Boundary terms in a cluster bound for the Hubbard model on the two-leg ladder at n = 1

Spin-½ electrons move on an infinite one-dimensional lattice with sites A and B in each cell. Each cell's bonds, with the far end's cell offset in brackets, are of two types:
  α (legs): A–A(1), B–B(1), with t = 1
  β (rungs): A–B, with t = 1.5
Each site has three bonds.

  H = −Σ_bonds t T_ij + Σ_sites (U/2) q_i²,

with T_ij = Σ_σ (c†_iσ c_jσ + h.c.) and q_i = n_i − 1. Here U = 3. There is n = 1 electron per site, and e is the ground-state energy per site.

Take the cluster A0 B0 A1 B1 A2, with sites numbered 1 to 5 in that order. Sites are named by position, so B1 is site B of cell 1. Which equalities between the means of equivalent operators raise its lower bound on e most, starting from equal weights?

Bounds are rounded outwards (lower ones down, upper ones up). Gaps and percentages come from the printed numbers.

Averaging a ground state over the lattice's symmetries keeps its energy and gives equivalent terms equal means. All sites are equivalent. So if a cluster operator h has the same total coefficient, for each type of term, as one cell of H, then 2e = ⟨h⟩, which is at least the lowest level λ of h over all sectors of particle number and Sᶻ. Particle–hole symmetry makes a chemical potential unnecessary. A cluster's means refer to the lowest state of h, or to a mixture if there are several. The cluster has the bonds α 13 24 35, β 12 34. Equal weights give
  h = −(2/3)(T_13 + T_24 + T_35) − 0.75(T_12 + T_34) + 0.6(q_1² + q_2² + q_3² + q_4² + q_5²),
and e ≥ −1.3820. The largest sector has 100 states. Some of the means that should agree are (uncertified)
  q_1² 0.287, q_2² 0.350, q_3² 0.368, q_4² 0.257, q_5² 0.294;
  T_13 0.604, T_24 0.973, T_35 1.568;
  T_12 1.310, T_34 0.825.

Upper bounds come from trial states. Uncorrelated sites, filled at random so as to minimize just the on-site terms, have energy 0. A Hartree–Fock state in a doubled cell (local spins up to 0.29, hardly any net spin) gives e ≤ −0.9871. Matrix-product states of bond dimension 16, 40 and 100 give e ≤ −1.0245, −1.0442 and −1.0485. A gap is the distance from a lower bound to −1.0485, relative to the energy 1.0485 gained over the uncorrelated sites.

If operators F and G are equivalent in the lattice, a multiple of F − G may be added to h, and the best one forces ⟨F⟩ = ⟨G⟩. We write S_i for the spin at i, X_ij = Σ_σ (c†_iσ c_jσ + h.c.)(n_i,−σ − ½), Y_ij = Σ_σ (c†_iσ c_jσ + h.c.)(n_i,−σ − n_j,−σ)² and S_ij = ½ c†_i σ c_j + h.c. (σ being the Pauli matrices). For the five types of operator whose means disagree most, among simple ones on up to three orbitals, imposing just the most violated relation gives
  Y_35 − Y_13, with mean 1.007: e ≥ −1.3069;
  T_35 − T_13, with mean 0.964: e ≥ −1.3083;
  Y_12 − Y_34, with mean 0.523: e ≥ −1.3582;
  T_12 − T_34, with mean 0.485: e ≥ −1.3623;
  S_1·S_3 − S_3·S_5, with mean 0.319: e ≥ −1.3237.
Each step below makes such trials and keeps the best, reoptimizing all coefficients. An arrow is a translation, and ~ another symmetry.
step | F | G | their sites | ⟨F⟩, ⟨G⟩ before | both after | lower bound | its rise as a share of the starting gap
1 | Y_35 | Y_13 | A1 A2 → A0 A1 | 1.378, 0.371 | 0.896 | −1.3069 | 23%
2 | X_41 | X_54 | B1 A0 ~ A2 B1 | 0.232, 0.023 | 0.167 | −1.2679 | 12%
3 | q_3² | q_5² | A1 → A2 | 0.381, 0.211 | 0.344 | −1.2407 | 8.2%
4 | q_3² T_12 | q_1² T_34 | A1 A0 B0 ~ A0 A1 B1 | 0.239, 0.098 | 0.195 | −1.2306 | 3.0%
5 | q_3² T_24 | q_2² T_13 | A1 B0 B1 ~ B0 A0 A1 | 0.350, 0.283 | 0.316 | −1.2284 | 0.7%
6 | q_1² T_34 | q_5² T_34 | A0 A1 B1 ~ A2 A1 B1 | 0.217, 0.147 | 0.184 | −1.2252 | 1.0%
7 | S_1·S_3 | S_3·S_5 | A0 A1 → A1 A2 | −0.210, −0.284 | −0.234 | −1.2214 | 1.1%
8 | S_2·S_14 | S_3·S_45 | B0 A0 B1 ~ A1 B1 A2 | −0.066, −0.214 | −0.151 | −1.2185 | 0.9%
9 | X_14 | X_45 | A0 B1 ~ B1 A2 | 0.098, 0.035 | 0.074 | −1.2171 | 0.4%

At step 2 the largest mismatch, 0.224 between S_5·S_23 and S_2·S_45, would have gained 0.0142, against 0.0390 for the one kept. Steps 1, 2, 4, 5, 6, 7, 8 and 9 bring in operators that h did not contain. Rounded to three decimals, the final certificate adds to h
  0.125(Y_35 − Y_13) + 0.32(X_41 − X_54) + 0.231(q_3² − q_5²) + 0.407(q_3² T_12 − q_1² T_34) + 0.254(q_3² T_24 − q_2² T_13) + 0.263(q_1² T_34 − q_5² T_34) + 0.302(S_1·S_3 − S_3·S_5) + 0.122(S_2·S_14 − S_3·S_45) + 0.092(X_14 − X_45).
With 0, 1, 2, … electrons the lowest levels are about 3.00, 0.56, −1.64, −2.17, −2.434, −2.434, −2.434, −2.17, −1.64, 0.56, 3.00. The proved minimum gives e ≥ −2.4342/2 = −1.2171.

Optimizing the weights of H's terms imposes 7 relations and gives −1.2476. Whole families, with P_ij = c†_i↑ c†_i↓ c_j↓ c_j↑ + h.c. and R_kij = c†_k↑ c†_k↓ (c_i↓ c_j↑ + c_j↓ c_i↑) + h.c., add to that:
family | more relations | lower bound | share of that gap closed
+ X_ij | 6 | −1.2154 | 16%
+ q_k² S_i·S_j | 17 | −1.2175 | 15%
+ q_k² T_ij | 11 | −1.2194 | 14%
+ S_i·S_j | 5 | −1.2216 | 13%
+ P_ij | 5 | −1.2244 | 12%
+ q_i q_j | 5 | −1.2276 | 10%
+ R_kij | 6 | −1.2312 | 8.2%
+ S_k·S_ij | 6 | −1.2320 | 7.8%
+ q_k T_ij | 6 | −1.2360 | 5.8%
+ q_i² q_j² | 5 | −1.2444 | 1.6%
+ Y_ij | 3 | −1.2464 | 0.6%
+ the families on up to two orbitals together | 29 | −1.2114 | 18%
+ the families on up to three orbitals together | 75 | −1.2105 | 19%
The first eight families' largest mismatches at the optimized weights are X_41 0.195 against X_45 −0.012; q_2² S_4·S_5 −0.006 against q_5² S_2·S_3 −0.045; q_5² T_34 0.199 against q_4² T_12 0.108; S_1·S_4 0.110 against S_2·S_3 0.045; P_23 −0.013 against P_14 −0.077; q_2 q_3 −0.013 against q_1 q_4 −0.077; R_514 −0.017 against R_145 −0.075; S_4·S_23 −0.105 against S_3·S_45 −0.210.
The last row took 2 s from a warm start, and the nine chosen relations reach 96% of its gain over their starting point.

The gap 0.1620 of the best bound splits among the terms of H by the difference of their uncertified means:
term | coefficient per site | mean in the bound | in the best trial state | part of the gap
q_i² | 1.5 | 0.33299 | 0.28859 | −0.0666
T_ij on α bonds | −1 | 1.16977 | 0.64847 | 0.5213
T_ij on β bonds | −0.75 | 0.72023 | 1.11065 | −0.2928
These approximate parts add up to 0.1619.

Result: −1.2105 ≤ e ≤ −1.0485, a gap of 15%. The lower bound comes from adding the families on up to three orbitals together, by a separate certificate that is not shown. The best mean-field energy found, −0.9871, is too high by 0.0614 to 0.2234.